The band edge of a layered potential

(a) A particle on the line has H = −d²/dx² + V (ħ²/2m = 1). V is periodic, and each period has layers of widths w = (1, 1/2, 1, 1/2, 1/2) and heights h = (0, 4, 3, 10, 8). Enclose the bottom E₀ of the spectrum.
(b) As in (a), with h = (0, 4, 8, 10, 8).

Bounds are rounded outwards (lower ones down, upper ones up), the free gap is rounded down, and the rank-one test's sum is rounded up. Percentages come from the rounded numbers as printed.

(a) The bottom belongs to a periodic function, and H ≥ V + W′ − W² for any W. The mean of V is μ = (2 + 3 + 5 + 4)/(7/2) = 4, an upper bound. With W′ = μ − V, W passes the interfaces at 0, 4, 4, 5, 2, 0 plus a constant, so centring it gives E₀ ≥ 4 − (5/2)² = −9/4 = −2.25, no better than min V.

On one period −d²/dx² ≥ Δ(1 − |1⟩⟨1|), with Δ ≤ 4π²/(Σw)², the free gap, and |1⟩ the normalized constant. By Cauchy–Schwarz, H ≥ E if E < Δ and Σw/(h + Δ − E) ≤ Σw/Δ. Here 16π²/49 > 16/5 = Δ, and E = 5/3 passes the rank-one test: 15/23 + 15/166 + 15/68 + 15/346 + 15/286 ≤ 1.059 ≤ 35/32. So E₀ ≥ 5/3 > 1.66.

For an upper bound let g be periodic with mean zero and g″ = V − μ, so that ∫Vg = −∫g′². At depth t in each layer, the first-order correction is
  g = −1/8 + 43t/14 − 2t²: ∫g′² = 1459/588, ∫g² = 10529/15680
  g = 53/56 − 13t/14: ∫g′² = 169/392, ∫g² = 4969/18816
  g = 27/56 − 13t/14 − t²/2: ∫g′² = 1249/588, ∫g² = 1301/6720
  g = −53/56 − 27t/14 + 3t²: ∫g′² = 183/392, ∫g² = 3127/4480
  g = −65/56 + 15t/14 + 2t²: ∫g′² = 2719/1176, ∫g² = 29077/94080
In all ∫g′² = 1313/168, ∫g² = 28711/13440 and ∫(V − μ)g² = 285/112. So 1 + (1/2)g gives E₀ ≤ 4 + (−1313/224 + 285/448)/(7/2 + 28711/53760) < 2.71.

So 1.66 ≤ E₀ ≤ 2.71, a gap of 70% of the depth below V's mean (1.51). Numerically (uncertified) E₀ ≈ 2.488. On the same scale the lower bounds −2.25 and 1.66 miss it by 314% and 55%, and the upper bounds 4.00 and 2.71 by 100% and 15%.

(b) The mean of V is μ = (2 + 8 + 5 + 4)/(7/2) = 38/7, an upper bound. With W′ = μ − V, W passes the interfaces at 0, 38/7, 43/7, 25/7, 9/7, 0 plus a constant, so centring it gives E₀ ≥ 38/7 − (43/14)² = −785/196 > −4.01, no better than min V.

Here 16π²/49 > 16/5 = Δ, and E = 7/4 passes the rank-one test: 20/29 + 10/109 + 20/189 + 10/229 + 10/189 ≤ 0.99 ≤ 35/32. So E₀ ≥ 7/4 = 1.75.

At depth t in each layer, the first-order correction is
  g = 1/2 + 24t/7 − 19t²/7: ∫g′² = 436/147, ∫g² = 5287/2940
  g = 17/14 − 2t − 5t²/7: ∫g′² = 823/294, ∫g² = 61/224
  g = 1/28 − 19t/7 + 9t²/7: ∫g′² = 127/49, ∫g² = 11483/11760
  g = −39/28 − t/7 + 16t²/7: ∫g′² = 211/294, ∫g² = 18293/23520
  g = −25/28 + 15t/7 + 9t²/7: ∫g′² = 387/98, ∫g² = 881/7840
In all ∫g′² = 547/42, ∫g² = 13229/3360 and ∫(V − μ)g² = −186/49. So 1 + (2/3)g gives E₀ ≤ 38/7 + (−2188/189 − 248/147)/(7/2 + 13229/7560) < 2.91.

So 1.75 ≤ E₀ ≤ 2.91, a gap of 43% of the depth below V's mean (2.70). Numerically (uncertified) E₀ ≈ 2.728. On the same scale the lower bounds −4.01 and 1.75 miss it by 250% and 36%, and the upper bounds 5.43 and 2.91 by 100% and 6.7%.